A moment hierarchy for spins 1 on a fullerene cage of 12 pentagons and 6 hexagons

All 32 sites have spin s = 1. H = Σ J Sᵢ·Sⱼ over 48 bonds:
J = 1 on the path 1–2–…–32, 1–5, 1–16, 2–14, 3–11, 4–8, 6–18, 7–29, 9–28, 10–26, 12–25, 13–23, 15–22, 17–21, 19–30, 20–32, 24–32, 27–31
It has 1.9×10¹⁵ states and 6 site symmetries. Enclose its ground-state energy E₀.

Bounds are rounded outwards (lower ones down, upper ones up). Gaps and percentages come from the printed bounds.

Luttinger–Tisza. As a matrix, J + diag(μ) ⪰ 0 for μ = 2.35 on {1,2,7,8,10,13,17,21,23,26,30,31}, 2.86 on {3,6,11,18,24,32}, 2.43 on {4,5,12,19,20,25}, 2.54 on {9,14,16,22,27,29} and 2.17 on {15,28}. Then H + ½Σ μSᵢ² is a sum of squares, and E₀ ≥ −½Σ μ s(s+1) = −½(12×2.35×2 + 6×2.86×2 + 6×2.43×2 + 6×2.54×2 + 2×2.17×2) ≥ −79.520. With s² instead, unentangled states have ⟨H⟩ ≥ −39.760.

Or split H into solvable pieces and their symmetry images, and add up the minima. S(A) sums the spins on the sites A:
  0.5 S₁·S(2,5,16) ≥ −0.5×1×(3 + 1) = −2 [6 images]
  0.5 S₂·S(1,3,14) ≥ −0.5×1×(3 + 1) = −2 [6 images]
  0.5 S₃·S(2,4,11) ≥ −0.5×1×(3 + 1) = −2 [6 images]
  0.5 S₄·S(3,5,8) ≥ −0.5×1×(3 + 1) = −2 [6 images]
  0.5 S₉·S(8,10,28) ≥ −0.5×1×(3 + 1) = −2 [6 images]
  0.5 S₁₅·S(14,16,22) ≥ −0.5×1×(3 + 1) = −2; likewise S₂₈·S(9,27,29)
Pairs in several pieces get their full J: 2×0.5 = 1 on 1–2, 1–5, 1–16, 2–3, 2–14, 3–4, 3–11, 4–5, 9–28 (and pairs equivalent by symmetry). So E₀ ≥ −6×2 − 6×2 − 6×2 − 6×2 − 6×2 − 2×2 = −64. Luttinger–Tisza's optimum would make 0.5 S₃·S(2,4,11) ≈ −2.86, below its minimum.

Singlets on 1–16, 2–14, 3–11, 4–8, 5–6, 7–29, 9–10, 12–13, 15–22, 17–21, 18–19, 20–32, 23–24, 25–26, 27–28, 30–31 give E₀ ≤ −16×2 = −32.

Matrix-product states of spin 0 keeping 10, 30, 100 and 300 multiplets (100 s) certify E₀ ≤ −47.639, −49.668, −50.937 and −51.471. From below, minimize ⟨H⟩ over moments that obey ⟨O†O⟩ ≥ 0 for O in a growing span of operators, and two commutator conditions that any ground state meets. Quadratics are Sᵢ·Sⱼ, Sᵢ×Sⱼ and the symmetric traceless tensors SᵢᵃSⱼᵇ (also with i = j). Gaps are relative to the best trial energy, −51.471:
  the identity and the 32 spins, which is Luttinger–Tisza with the best μ (91 moments, <0.1 s): E₀ ≥ −79.490, gap 54%
  + quadratics on the 48 bonds (990 moments, 0.7 s): E₀ ≥ −55.734, gap 8.3%
  + ⟨[H, Sᵢ·Sⱼ×Sₖ]⟩ = 0 on connected sites, where it needs no new moments (990 moments, 0.5 s): no gain at this precision
  + ⟨[O†, [H, O]]⟩ ≥ 0 on bonds (1006 moments, 1 s): no gain at this precision
So −1.7417 ≤ E₀/32 ≤ −1.6084. Entanglement gains at least −39.76 + 51.471 = 11.711, and the enclosure's width, 4.263, is 36% of that.

The quadratics gain 23.756 in reaching −55.734. That bound falls to −60.784 (21% of the gain lost) without Sᵢ·Sⱼ, falls to −76.259 (86% of the gain lost) without Sᵢ×Sⱼ and barely changes without the tensors.

Uncertified mean ⟨Sᵢ·Sⱼ⟩ in the last relaxation (trial state in brackets), for 57 of the 496 pairs:
  distance 1: −0.997 (−0.792) on 6 pairs like 1–2, −1.233 (−1.145) on 6 pairs like 1–5, −1.210 (−1.188) on 6 pairs like 1–16, −1.209 (−1.127) on 6 pairs like 2–3, −1.210 (−1.153) on 6 pairs like 2–14, −1.203 (−1.196) on 6 pairs like 3–4, −1.263 (−1.214) on 3 pairs like 3–11
  distance 2: 0.268 (0.181) on 6 pairs like 1–3
  distance 3: −0.618 (−0.685) on 6 pairs like 1–7
  distance 4: 0.009 (−0.002) on 6 pairs like 1–9
The pieces' gap of 24% arises as the trial state's unrounded correlations give 0.5 S₁·S(2,5,16) ≈ −1.56 against −2, 0.5 S₂·S(1,3,14) ≈ −1.54 against −2, 0.5 S₃·S(2,4,11) ≈ −1.77 against −2, 0.5 S₄·S(3,5,8) ≈ −1.56 against −2, 0.5 S₉·S(8,10,28) ≈ −1.66 against −2 and 0.5 S₁₅·S(14,16,22) ≈ −1.47 against −2.

With ⟨H⟩ at most the trial energy, quadratics and commutators certify that in any ground state ⟨Sᵢ·Sⱼ⟩, averaged over the 6 pairs like 1–2, is in [−1.718, 0.521], which leaves its sign open. Likewise S(S+1) ≤ 139.1, so the total spin is at most 11.